Slicing a valley into transverse oscillators

(a) A particle in two dimensions has H = −∇² + V with V = x⁴/2 + 2x + 9x⁴y² (ħ²/2m = 1). E₀ is its lowest energy. Bound E₀ from below by solving for y at fixed x, and from above by a trial state.
(b) As in (a), with V = 2x⁴ + 2x + 9x⁴y².

Bounds are rounded outwards (lower ones down, upper ones up). Gaps and percentages come from the rounded numbers as printed.

(a) At fixed x the y oscillator has energy at least 3x². So E₀ is at least the lowest level of a particle on the line, for which now V = x⁴/2 + 3x² + 2x. For real W(x), integrating ‖ψ′ + Wψ‖² by parts gives H = A†A + U, with A = d/dx + W and U = V + W′ − W². As A†A ≥ 0, E₀ ≥ inf U, and a number lies under U if the difference can be written with no negative term.

With W = ax, U = x⁴/2 + (3 − a²)x² + 2x + a, and inf U is largest near a = 1.32. For W = x,
  W′ = 1 and W² = x²
  U = x⁴/2 + 2x² + 2x + 1
  U − 1/2 = x⁴/2 + 2x² + 2x + 1/2 = 2(x + 1/2)² + x⁴/2 ≥ 0
so E₀ ≥ 1/2 = 0.5.

With W = bx + a, U = x⁴/2 + (3 − b²)x² + (2 − 2ab)x + b − a², and inf U is largest near a = 0.545 and b = 1.83. For W = 29x/16 + 9/16,
  W′ = 29/16 and W² = 841x²/256 + 261x/128 + 81/256
  U = x⁴/2 − 73x²/256 − 5x/128 + 383/256
  U − 17/12 = x⁴/2 − 73x²/256 − 5x/128 + 61/768 = (1/2)(x² − 1/3)² + (37/768)(x − 15/37)² + 85/5328 ≥ 0
so E₀ ≥ 17/12 > 1.41.

With W = kx² + bx + a, U = (1/2 − k²)x⁴ − 2bkx³ + (−2ak − b² + 3)x² + (−2ab + 2k + 2)x + b − a², and inf U is largest near a = 0.509, b = 1.79 and k = −0.139. For W = −x²/4 + 7x/4 + 1/2,
  W′ = 7/4 − x/2 and W² = x⁴/16 − 7x³/8 + 45x²/16 + 7x/4 + 1/4
  U = 7x⁴/16 + 7x³/8 + 3x²/16 − x/4 + 3/2
  U − 29/20 = 7x⁴/16 + 7x³/8 + 3x²/16 − x/4 + 1/20 = (7/16)(x² + x − 3/10)² + (1/80)(x + 1/2)² + 3/400 ≥ 0
so E₀ ≥ 29/20 = 1.45.

Upper bound, in the plane. Under ψ², let x and y be independent Gaussians with variances α and β, and means x₀ and 0. The Gaussian has ⟨H⟩ = 1/(4α) + 1/(4β) + x₀⁴/2 + 3x₀²α + 3α²/2 + 2x₀ + β(9x₀⁴ + 54x₀²α + 27α²), and α = 1/5, β = 2/5 and x₀ = −1/5 give E₀ ≤ 5/4 + 5/8 − 197/625 + 1908/3125 = 54259/25000 < 2.18.

So 1.45 ≤ E₀ ≤ 2.18, a gap of 22% of the zero-point energy (3.38). Numerically (uncertified) E₀ ≈ 1.876. On the same scale the lower bounds 0.50, 1.41 and 1.45 miss it by 41%, 14% and 13%, and the upper by 9.0%. The problem on the line has its level near 1.576, so slicing causes 70% of the best lower bound's miss.

(b) At fixed x the y oscillator has energy at least 3x². So E₀ is at least the lowest level of a particle on the line, for which now V = 2x⁴ + 3x² + 2x.

With W = ax, U = 2x⁴ + (3 − a²)x² + 2x + a, and inf U is largest near a = 1.58. For W = 3x/2,
  W′ = 3/2 and W² = 9x²/4
  U = 2x⁴ + 3x²/4 + 2x + 3/2
  U − 4/5 = 2x⁴ + 3x²/4 + 2x + 7/10 = 2(x² − 1/4)² + (7/4)(x + 4/7)² + 1/280 ≥ 0
so E₀ ≥ 4/5 = 0.8.

With W = bx + a, U = 2x⁴ + (3 − b²)x² + (2 − 2ab)x + b − a², and inf U is largest near a = 0.488 and b = 2.05. For W = 2x + 1/2,
  W′ = 2 and W² = 4x² + 2x + 1/4
  U = 2x⁴ − x² + 7/4
  U − 13/8 = 2x⁴ − x² + 1/8 = 2(x² − 1/4)² ≥ 0
so E₀ ≥ 13/8 > 1.62.

Upper bound, in the plane. The Gaussian has ⟨H⟩ = 1/(4α) + 1/(4β) + 2x₀⁴ + 12x₀²α + 6α² + 2x₀ + β(9x₀⁴ + 54x₀²α + 27α²), and α = 1/5, β = 2/5 and x₀ = −1/5 give E₀ ≤ 5/4 + 5/8 − 38/625 + 1908/3125 = 60619/25000 < 2.43.

So 1.62 ≤ E₀ ≤ 2.43, a gap of 26% of the zero-point energy (3.11). Numerically (uncertified) E₀ ≈ 2.170. On the same scale the lower bounds 0.80 and 1.62 miss it by 44% and 18%, and the upper by 8.4%. The problem on the line has its level near 1.893, so slicing causes 50% of the best lower bound's miss.